Which of P, Q, G, T1 and T2 are needed: one C–C σ bond and one C–S π bond of thioketene with its C1–C2 bond stretched to 1.70 Å

Thioketene (C₂H₂S, SMILES C=C=S, with its heavy atoms numbered from the left), with its C1–C2 bond stretched from 1.29 to 1.70 Å. Bond lengths in Å: C2–S 1.56. We keep 4 electrons in 4 localized RHF/cc-pVDZ orbitals, and freeze the other 26. Filled in the mean field: 1 = σ(C1–C2), 2 = π(C2–S). Empty: 3 = π*(C2–S), 4 = σ*(C1–C2).

H = Σ h_pq E_pq + ½ Σ (pq|rs)(E_pq E_rs − δ_qr E_ps), where E_pq = a_p†a_q + b_p†b_q, and a and b annihilate up and down electrons. Our bounds are for this finite model, defined by these rounded integrals, with h_pq = h_qp, (pq|rs) = (qp|rs) = (rs|pq) and all others zero. All energies are in millihartree.
h11 = −1966, h22 = −1474, h33 = −1396, h44 = −1156, h14 = 164, h23 = −209
(11|11) = 639, (11|22) = 301, (11|33) = 425, (11|44) = 589, (22|22) = 424, (22|33) = 405, (22|44) = 273, (33|33) = 480, (33|44) = 379, (44|44) = 628
(12|12) = 12, (13|13) = 42, (14|14) = 145, (23|23) = 110, (24|24) = 6, (34|34) = 24
(11|14) = −47, (11|23) = 121, (22|14) = −63, (22|23) = −12, (33|14) = −104, (33|23) = 74, (44|14) = 30, (44|23) = 104
(12|13) = 22, (12|24) = −8, (12|34) = −16, (13|24) = −14, (13|34) = −30, (14|23) = −40, (24|34) = 11

We want the energy E of the lowest singlet to within 1.5. In which order should the standard conditions be added, and which make others redundant? The variational 2-RDM (two-electron reduced density matrix) lower bound, or bootstrap, is a semidefinite program. Its unknowns are the one- and two-body moments (expectation values), and it minimizes ⟨H⟩ under conditions that the true state meets. The moments that it finds, the minimizer, need not be those of any state. They can be taken real, and averaged over spin rotations and the changes of orbitals' signs that leave H unchanged. They obey the sum rules ⟨N⟩ = 4, ⟨E_pq N⟩ = 4⟨E_pq⟩ and ⟨S²⟩ = 0, with ⟨b_p†a_q S₊⟩ = 0 since S₊ = Σ a_p†b_p annihilates a singlet. The usual conditions are ⟨O†O⟩ ≥ 0 for every O that removes two electrons (the P condition), adds two (Q) or moves one (G), and each splits into a singlet and a triplet block by the spin of O. We start with P alone. We leave aside doublet T2, which is by far the largest block. At each step we try several further conditions, and keep the cheapest that meets the target, or else the cheapest that gains at least nine tenths as much as the best.

For orbital 1, say, α1 = a1†a1, β1 = b1†b1, α1′ = 1 − α1, n1 = E11, m1 = 2 − n1, S1 is its spin, and z1 projects on zero occupation. A configuration lists the number of electrons in each orbital. The upper bound comes from a truncated configuration-interaction (CI) trial state, here CI in the configurations 2200, 2020, 0202, 2110, 1111, 0220, 0022 and 1201, at −4674.811. Its main configurations, with their weights rounded down, are 2200 95.5%, 2020 2.8%, 0202 0.85%, 2110 0.33%, 1111 0.33%, 0220 0.08%. We build several such states with the help of full CI, which is affordable here, and pick one with a small error. Full CI also guides the search, by showing how much is left to gain. Numbers are computed in floating point unless they are called proved. Proved bounds are rounded outwards. Unproved energies and gains can be off by 1 in their last digit, as we round them so that they add up. Working uses the printed numbers, an expectation value given without working uses the unrounded moments, and a 0 may be a small number rounded.

Step 1. P alone gives −5178.956, which leaves a gap of 504.145. We show a few of the moments, rounded, in units of 10⁻³. We mostly pick ones that differ a lot from the trial state's, or that a test below depends on.
moment | meaning | trial state | minimizer
n4 | electrons in σ*(C1–C2) | 21 | 9
z1 | σ(C1–C2) empty | 10 | −991
z2 | π(C2–S) empty | 29 | −835
m1m2 | holes in σ(C1–C2) times holes in π(C2–S) | 5 | 1851
S1·S2 | spin correlation of σ(C1–C2) and π(C2–S) | −2 | −1376
E32 | an electron from π(C2–S) to π*(C2–S) | 67 | −538
E41E32 | electrons from σ(C1–C2) to σ*(C1–C2) and from π(C2–S) to π*(C2–S) | 83 | 370
Against the trial state, the minimizer changes the terms of H that move no electrons by −394.57. Among the others, it saves most on moving an electron from π(C2–S) to π*(C2–S) (−162.92).

To find the numbered tests, we scan thousands of simple inequalities at the minimizer, and pick a few that it breaks, favouring short ones with a large estimated gain.

(1) X = α1′ + β1′ − α4 takes integer values, so X(X − 1) ≥ 0.
⟨½X(X − 1)⟩ = ⟨α4 + α1′β1′ − α1′α4 − β1′α4⟩ = 5 + (−991) − 5 − 5 = −996, which is impossible. The trial state gives 0.8.

Erdahl's T1 condition is ⟨O†O + OO†⟩ ≥ 0 for any sum O of products of three annihilators. The three-body terms cancel. T2 is like T1, but for products of a creator followed by two annihilators. Doublet or quartet limits O to that spin.
A condition's cost is its number of Lagrange multipliers: one for an equation or inequality, and r(r + 1)/2 for each spin block with r rows, which makes 424 for P, Q and G. Its least eigenvalue is that of its matrix at the current minimizer, in the moments' units, with a row for each distinct product of operators. Its gain is the rise in the bound when we add it and solve again.
condition | cost | least eigenvalue | gain
singlet Q | 55 | −994 | 467.833
triplet Q | 21 | 0 | 0.000
singlet G | 136 | −1994 | 495.490
triplet G | 136 | −997 | 468.646
doublet T1 | 210 | −997 | 500.224
quartet T1 | 10 | 0 | 0.000
quartet T2 | 300 | −997 | 500.224
We keep singlet Q, and the gap falls to 36.312.

Step 2.
moment | meaning | trial state | minimizer
m1n3 | holes in σ(C1–C2) times electrons in π*(C2–S) | 8 | 135
m2n4 | holes in π(C2–S) times electrons in σ*(C1–C2) | 5 | 132
n3n4 | electrons in π*(C2–S) times electrons in σ*(C1–C2) | 5 | 127
E41² | a pair from σ(C1–C2) to σ*(C1–C2) | −187 | −372
E41E32 | electrons from σ(C1–C2) to σ*(C1–C2) and from π(C2–S) to π*(C2–S) | 83 | 698
With K = n3 + n4 electrons excited, ⟨K(K − 1)⟩/⟨K⟩ would be 1 for double excitations alone. It is 0.99 in the trial state and 2.85 in the minimizer, whose excitations come in larger bunches.

(2) This tests the amplitude for moving two electrons from σ(C1–C2) and π(C2–S) to π*(C2–S) and σ*(C1–C2) with the T1 operators u = a1a2b4, v = b1a2a4 and w = a3a4b4, writing (u,v) for ⟨u†v + vu†⟩.
(u,u) = ⟨α1α2β4 + α1′α2′β4′⟩ = ⟨β4 + α1′α2′ − α1′β4 − α2′β4⟩ = 34 + 34 − 33 − 32 = 3
(v,v) = ⟨β1α2α4 + β1′α2′α4′⟩ = ⟨α4 + β1′α2′ − β1′α4 − α2′α4⟩ = 34 + 30 − 33 − 34 = −3, which is already impossible
(w,w) = ⟨α3α4β4 + α3′α4′β4′⟩ = ⟨1 − α3 − α4 − β4 + α3α4 + α3β4 + α4β4⟩ = 1000 − 36 − 34 − 34 + 34 + 30 + 36 = 996
(u,v) = ⟨−a1†b4†b1a4⟩ = −1
(u,w) = ⟨a3†a4†a2a1⟩ = −180
(v,w) = ⟨a3†b4†b1a2⟩ = 169
For O = 4u − 4v + w, (O,O) = 16(3) + 16(−3) + 996 − 32(−1) + 8(−180) − 8(169) = −1764, which is impossible. The trial state gives 689.

(3) This tests the amplitude for moving a pair from σ(C1–C2) to σ*(C1–C2) with the G operators u = a1†a4, v = b3†b2 and w = b4†b1.
⟨u†u⟩ = ⟨α1′α4⟩ = 34
⟨v†v⟩ = ⟨β2β3′⟩ = ⟨1 − β2′ − β3 + β2′β3⟩ = 1000 − 36 − 36 + 36 = 964
⟨w†w⟩ = ⟨β1β4′⟩ = ⟨1 − β1′ − β4 + β1′β4⟩ = 1000 − 34 − 34 + 34 = 966
⟨u†v⟩ = ⟨a4†b3†b2a1⟩ = 169
⟨u†w⟩ = ⟨a4†b4†b1a1⟩ = −186
⟨v†w⟩ = ⟨−b2†b4†b3b1⟩ = 1
For O = 8u − v + w, ⟨O†O⟩ = 64(34) + 964 + 966 − 16(169) + 16(−186) − 2(1) = −1576, which is impossible. The trial state gives 609.

condition | cost | least eigenvalue | gain
triplet Q | 21 | 0 | 0.000
singlet G | 136 | −210 | 30.707
triplet G | 136 | −7.8 | 0.895
doublet T1 | 210 | −88 | 33.583
quartet T1 | 10 | 0 | 0.000
quartet T2 | 300 | −88 | 33.583
The last addition has cut the gain of triplet G from 468.646 to 0.895. We keep singlet G, and the gap falls to 5.605.

Step 3. The unit is now 10⁻⁴.
moment | meaning | trial state | minimizer
z1 | σ(C1–C2) empty | 97 | 149
m1m2 | holes in σ(C1–C2) times holes in π(C2–S) | 46 | 448
n3n4 | electrons in π*(C2–S) times electrons in σ*(C1–C2) | 46 | 449
E41² | a pair from σ(C1–C2) to σ*(C1–C2) | −1870 | −2297
E31E42 | electrons from σ(C1–C2) to π*(C2–S) and from π(C2–S) to σ*(C1–C2) | 273 | 1495
⟨K(K − 1)⟩/⟨K⟩ is 1.86, against 0.99 in the trial state.

(4) This tests the amplitude for moving a pair from σ(C1–C2) to σ*(C1–C2) with the G operators u = b1†a4, v = b4†a1 and w = b3†a2.
⟨u†u⟩ = ⟨β1′α4⟩ = 144
⟨v†v⟩ = ⟨α1β4′⟩ = ⟨1 − α1′ − β4 + α1′β4⟩ = 10000 − 149 − 149 + 144 = 9846
⟨w†w⟩ = ⟨α2β3′⟩ = ⟨1 − α2′ − β3 + α2′β3⟩ = 10000 − 340 − 340 + 318 = 9638
⟨u†v⟩ = ⟨−a4†b4†b1a1⟩ = 1148
⟨u†w⟩ = ⟨−a4†b3†b1a2⟩ = −625
⟨v†w⟩ = ⟨−a2†b4†b3a1⟩ = −27
For O = 20u − 2v + w, ⟨O†O⟩ = 400(144) + 4(9846) + 9638 − 80(1148) + 40(−625) − 4(−27) = −10110, which is impossible. The trial state gives 3091.

(5) This tests the amplitude for moving two electrons from σ(C1–C2) and π(C2–S) to π*(C2–S) and σ*(C1–C2) with the T2 operators u = b1†a1a4, v = b1†a2a3 and w = b3†a1a2.
(u,u) = ⟨α1β1′α4 + α1′β1α4′⟩ = ⟨α1′ − α1′β1′ − α1′α4 + β1′α4⟩ = 149 − 149 − 149 + 144 = −5, which is already impossible
(v,v) = ⟨β1′α2α3 + β1α2′α3′⟩ = ⟨α2′ − β1′α2′ + β1′α3 − α2′α3⟩ = 340 − 121 + 126 − 340 = 5
(w,w) = ⟨α1α2β3′ + α1′α2′β3⟩ = ⟨1 − α1′ − α2′ − β3 + α1′α2′ + α1′β3 + α2′β3⟩ = 10000 − 149 − 340 − 340 + 103 + 126 + 318 = 9718
(u,v) = ⟨a1†a4†a3a2⟩ = 0
(u,w) = ⟨−a4†b3†b1a2⟩ = −625
(v,w) = ⟨a3†b3†b1a1⟩ = −378
For O = 19u + 7v + w, (O,O) = 361(−5) + 49(5) + 9718 + 266(0) + 38(−625) + 14(−378) = −20884, which is impossible. The trial state gives 2904.

condition | cost | least eigenvalue | gain
triplet Q | 21 | 0 | 0.000
triplet G | 136 | −179 | 3.038
doublet T1 | 210 | −178 | 5.151
quartet T1 | 10 | 0 | 0.000
quartet T2 | 300 | −178 | 5.151
The last addition has raised the gain of triplet G from 0.895 to 3.038. We keep doublet T1, and the gap falls to 0.454.

That meets the target. Have later blocks made earlier ones redundant? We try without each, as long as one of P, Q and G stays whole to keep the moments bounded.
without | cost saved | gap
singlet Q | 55 | 0.486
singlet G | 136 | 2.729
doublet T1 | 210 | 5.605
We drop singlet Q, the most costly that the target can spare.

without | cost saved | gap
singlet G | 136 | 3.921
doublet T1 | 210 | 8.655
The target needs each of these.

T2′ extends T2 by letting each of its two squares add its own single annihilators, on any of the same orbitals, to O.
We are left with singlet P, triplet P, singlet G and doublet T1, which cost 422 and leave 0.486. For comparison, P, Q and G leave 2.567, and all nine blocks leave 0.445. Adding all of T2′ to those, at a cost of 2928, would leave 0.382.

For the conditions that we kept, the Lagrange multipliers write H as a constant plus terms with nonnegative expectation values (a sum-of-squares certificate, too long to print). Rounding them and the trial state, checking in exact arithmetic and rounding the result outwards proves −4675.298 ≤ E ≤ −4674.811.
Evaluating the certificate in the trial state shows where the remaining gap is, rounded so as to add up: 0.208 in singlet P, 0.139 in singlet G and 0.139 in doublet T1. The other condition has under 0.001. Full CI gives −4675.193, so 0.382 of the gap is the trial state's own error.